The magnetization curve of the spin-(½, ½, 3/2) Heisenberg chain of edge-sharing pentagons

Each cell n ∈ ℤ has spins aₙ, bₙ and cₙ of lengths ½, ½ and 3/2 (ħ = 1), and

H = H₀ − h Sᶻ_total, with H₀ = Σₙ [aₙ·bₙ₊₁ + 2 (bₙ·cₙ + cₙ·aₙ₊₁) + aₙ·bₙ].

Bound M, the ground state's Sᶻ per cell, for h ≥ 0.

Bounds on energies, M and h are rounded outwards (lower ones down, upper ones up). Widths come from the printed bounds.

Let e(h) be the ground-state energy per cell. At h = 2, the translates of

K = a₁·b₂ + b₁·c₁ + b₂·c₂ + 2 c₁·a₂ + 0.25 a₁·b₁ + 0.75 a₂·b₂ + 0.25 aᶻ₁ − 2.25 aᶻ₂ − 1.75 bᶻ₁ − 0.25 bᶻ₂ − 1.75 cᶻ₁ − 0.25 cᶻ₂

add up to H. The lowest sectors of K begin at −6.112 for total Sᶻ = 0 (52 states), −6.241 for 1 (46), −6.290 for 2 (32) and −6.170 for 3 (17). So e(2) ≥ −6.290.

Below, L ≤ e comes in the same way from clusters of up to eight spins, with the best added operator that cancels between translates. These are separate certificates, which are not printed, and L(2) = −6.072 improves on the bound from K. A matrix-product state with ⟨H₀⟩ ≤ ε and magnetization m (both rounded safely) gives e ≤ U = ε − hm, rounded up. Reversing all spins shows that M ≥ 0 for h > 0. A ground state at h is a trial state at h′, so (h′ − h)M ≤ U(h) − L(h′), and the best h′ on each side gives the last column. A cluster certificate proves M = 2.5 for h > 6.074.

h | ε | m | U | L | proved M
0 | −5.1092 | 0 | −5.1092 | −5.16 | within ±0.41
0.5 | −5.0202 | 0.5 | −5.2702 | −5.312 | 0.22 to 0.54
1 | −5.0202 | 0.5 | −5.5202 | −5.551 | 0.41 to 0.56
1.5 | −5.0202 | 0.5 | −5.7702 | −5.803 | 0.45 to 0.61
2 | −5.0202 | 0.5 | −6.0202 | −6.072 | 0.47 to 0.75
2.5 | −4.4828 | 0.7216 | −6.2868 | −6.395 | 0.49 to 1.19
3 | −3.6039 | 1.0456 | −6.7407 | −6.907 | 0.69 to 1.38
3.5 | −2.8591 | 1.275 | −7.3216 | −7.46801 | 0.92 to 1.55
4 | −2.0288 | 1.5 | −8.0288 | −8.118 | 1.12 to 1.66
4.5 | −2.0288 | 1.5 | −8.7788 | −8.862 | 1.32 to 1.79
5 | −1.1591 | 1.6767 | −9.5426 | −9.684 | 1.42 to 1.99
5.5 | 0.2947 | 1.954 | −10.4523 | −10.564 | 1.59 to 2.15
6 | 2.4825 | 2.3317 | −11.5077 | −11.527 | 1.88 to 2.49
6.5 | 3.5 | 2.5 | −12.75 | −12.75 | 2.5

The trial energy −5.0202 − 0.5h exceeds L(0.5) by at most 0.0418 and L(2) by at most 0.0518, so 0.5 − 0.0418/(h − 0.5) ≤ M ≤ 0.5 + 0.0518/(2 − h) in between. For 0.875 ≤ h ≤ 1.625, this keeps M within 0.38 to 0.64, where 1/2 is 1/5 of saturation. The trial state at h = 0.5 has, averaged over n, ⟨aᶻₙ⟩ = −0.112, ⟨bᶻₙ⟩ = −0.112, ⟨cᶻₙ⟩ = 0.724, ⟨aₙ·bₙ₊₁⟩ = −0.051, ⟨bₙ·cₙ⟩ = −1.231, ⟨cₙ·aₙ₊₁⟩ = −1.231 and ⟨aₙ·bₙ⟩ = −0.045.

The trial states stay at m ≈ 3/2 (3/5 of saturation) from h = 4 to 4.5, but with U − L up to 0.0892 there, M is held only loosely. The trial state at h = 4 has, averaged over n, ⟨aᶻₙ⟩ = 0.168, ⟨bᶻₙ⟩ = 0.168, ⟨cᶻₙ⟩ = 1.164, ⟨aₙ·bₙ₊₁⟩ = −0.092, ⟨bₙ·cₙ⟩ = −0.469, ⟨cₙ·aₙ₊₁⟩ = −0.469 and ⟨aₙ·bₙ⟩ = −0.062.

At h = 1.5, the rows 0.5 and 2 give (−5.312 + 5.7702)/1 ≤ M ≤ (−5.7702 + 6.072)/0.5. That interval depends on the cluster (a run of sites in the order a₁, b₁, c₁, a₂, …) as follows. The row a₁…c₂ beats the −6.290 of K on the same cluster, because K has only simple weights and no other added operator.

best of up to three clusters of each length, by the sum of both L | L(0.5) | L(2) | M(1.5) | width, as a part of saturation | time
a₁…b₂ | −5.875 | −6.627 | 0 to 1.72 | 69% | 0.2 s
a₁…c₂ | −5.389 | −6.162 | 0.38 to 0.79 | 16% | 0.6 s
c₁…c₃ | −5.33 | −6.095 | 0.44 to 0.65 | 8.4% | 6 s
first table (up to 8 spins) | −5.312 | −6.072 | 0.45 to 0.61 | 6.4% | 7 s

The rounded table can't prove an exactly flat plateau, but it limits how wide one can be. A state of magnetization M has ⟨H₀⟩ ≥ L + hM for every row of the first table. To be a ground state it must lie at or below every trial energy, which is possible only between the fields listed here for chosen values of M.

M | ⟨H₀⟩ ≥ | lowest h | highest h
1/2 | −5.051 | (−5.051 + 5.1092)/0.5 ≥ 0.11 | (−4.4828 + 5.051)/(0.7216 − 0.5) ≤ 2.57
3/2 | −2.112 | (−2.112 + 2.8591)/(1.5 − 1.275) ≥ 3.32 | (0.2947 + 2.112)/(1.954 − 1.5) ≤ 5.31